Temple and Schur bounds for Cr₄ as a triangle with a dangling site

All 4 sites are Cr³⁺ (s = 3/2). H = Σ J Sᵢ·Sⱼ over 4 bonds (model values, cm⁻¹):
J = 8 on 3–4
J = 4 on 1–3, 2–3
J = 3 on 1–2
Bound E(S), the lowest energy of total spin S, and find the ground state's spin.

Bounds are rounded outwards (lower ones down, upper ones up), and the squared elements w and the terms of Schur's sum are rounded up. Errors and differences come from the printed numbers.

With S(…) summing spins, H is H₀ = 3 S₁·S₂ + 4 S(1,2,4)·S₃ plus V = 4 S₃·S₄. If S(1,2) and S(1,2,4) have spins a and b, H₀ has Kambe's levels ε = 1.5 a(a+1) − 2 b(b+1) + 2 S(S+1) − 18.75. Also 4 S₃·S₄ ≥ −4×(3/2)×(3/2 + 1) = −15.

By Weyl, a sector's nth level is at least its nth ε − 15; ρ is this bound for n = 2. Its first Kambe state has ⟨H⟩ = η ≥ E, where each bond of V adds J × projection factors × the dot product of the groups it joins. V's squared elements w to other states follow from 6j symbols, and only nonzero ones are listed. Temple gives E ≥ η − Σw/(ρ − η) if η < ρ. The Schur complement gives E ≥ L if L < ρ and Σ w/(ε − 15 − L) ≤ η − L.

S = 1, 9 multiplets: (a, b) = (1, 5/2) at ε = −29.25, (2, 5/2) at −23.25, (0, 3/2) at −22.25, (1, 3/2) at −19.25, …
  η = −29.25 + 4×(3/5)×(−21/4) = −41.85, and ρ = −38.25.
  To (1, 3/2) at −19.25: w = 4²×27/50 = 8.64
  Temple: E ≥ −41.85 − 8.64/3.6 ≥ −44.250.
  Schur: L = −42.855 works, as 8.64/8.605 ≤ 1.0041 ≤ 1.005.

S = 0, 4 multiplets: (a, b) = (0, 3/2) at ε = −26.25, (1, 3/2) at −23.25, (2, 3/2) at −17.25, (3, 3/2) at −8.25.
  η = −26.25 + 4×(−15/4) = −41.25, and ρ = −38.25.
  Every w vanishes, so E = η.

S = 2, 11 multiplets: (a, b) = (2, 7/2) at ε = −29.25, (1, 5/2) at −21.25, (3, 7/2) at −20.25, (2, 5/2) at −15.25, …
  η = −29.25 + 4×(3/7)×(−27/4) = −1143/28, between −40.82143 and −40.82142, and ρ = −36.25.
  To (2, 5/2) at −15.25: w = 4²×48/49 < 15.674
  Temple: E ≥ −40.82143 − 15.674/4.57142 ≥ −44.251.
  Schur: L = −42.14 works, as 15.674/11.89 ≤ 1.31826 ≤ 1.31857.

S = 3, 10 multiplets: (a, b) = (3, 9/2) at ε = −26.25, (2, 7/2) at −17.25, (1, 5/2) at −9.25, (3, 7/2) at −8.25, …
  η = −26.25 + 4×(1/3)×(−33/4) = −37.25, and ρ = −32.25.
  To (3, 7/2) at −8.25: w = 4²×5/4 = 20
  Temple: E ≥ −37.25 − 20/5 ≥ −41.250.
  Schur: L = −38.557 works, as 20/15.307 ≤ 1.3066 ≤ 1.307.

Diagonalization certifies −42.46353 ≤ E(1) ≤ −42.46352. Errors from that upper end, relative to η − E ≈ −41.85 + 42.46352 = 0.61352, with Schur and Ritz keeping the lowest Kambe states exactly:
  Weyl: ≥ −44.25 (291%)
  Temple: ≥ −44.250 (291%)
  1 to 3 states: ≥ −42.855 (64%), ≤ −41.85 (100%)
  5 states: ≥ −42.485 (3.5%), ≤ −42.421 (6.9%)
  8 states: ≥ −42.46353 (<0.01%), ≤ −42.46352 (<0.01%)
Second-order perturbation theory, −41.85 − 8.64/10 ≈ −42.714, is too low by 41% of η − E.

For other spins Weyl gives E(4) ≥ −25.25 from (3, 9/2), E(5) ≥ −5.25 from (3, 9/2), E(6) ≥ 18.75 from (3, 9/2). So S = 1 is lowest, by between −42.14 + 42.46352 = 0.32352 and −41.25 + 42.46353 = 1.21353 cm⁻¹.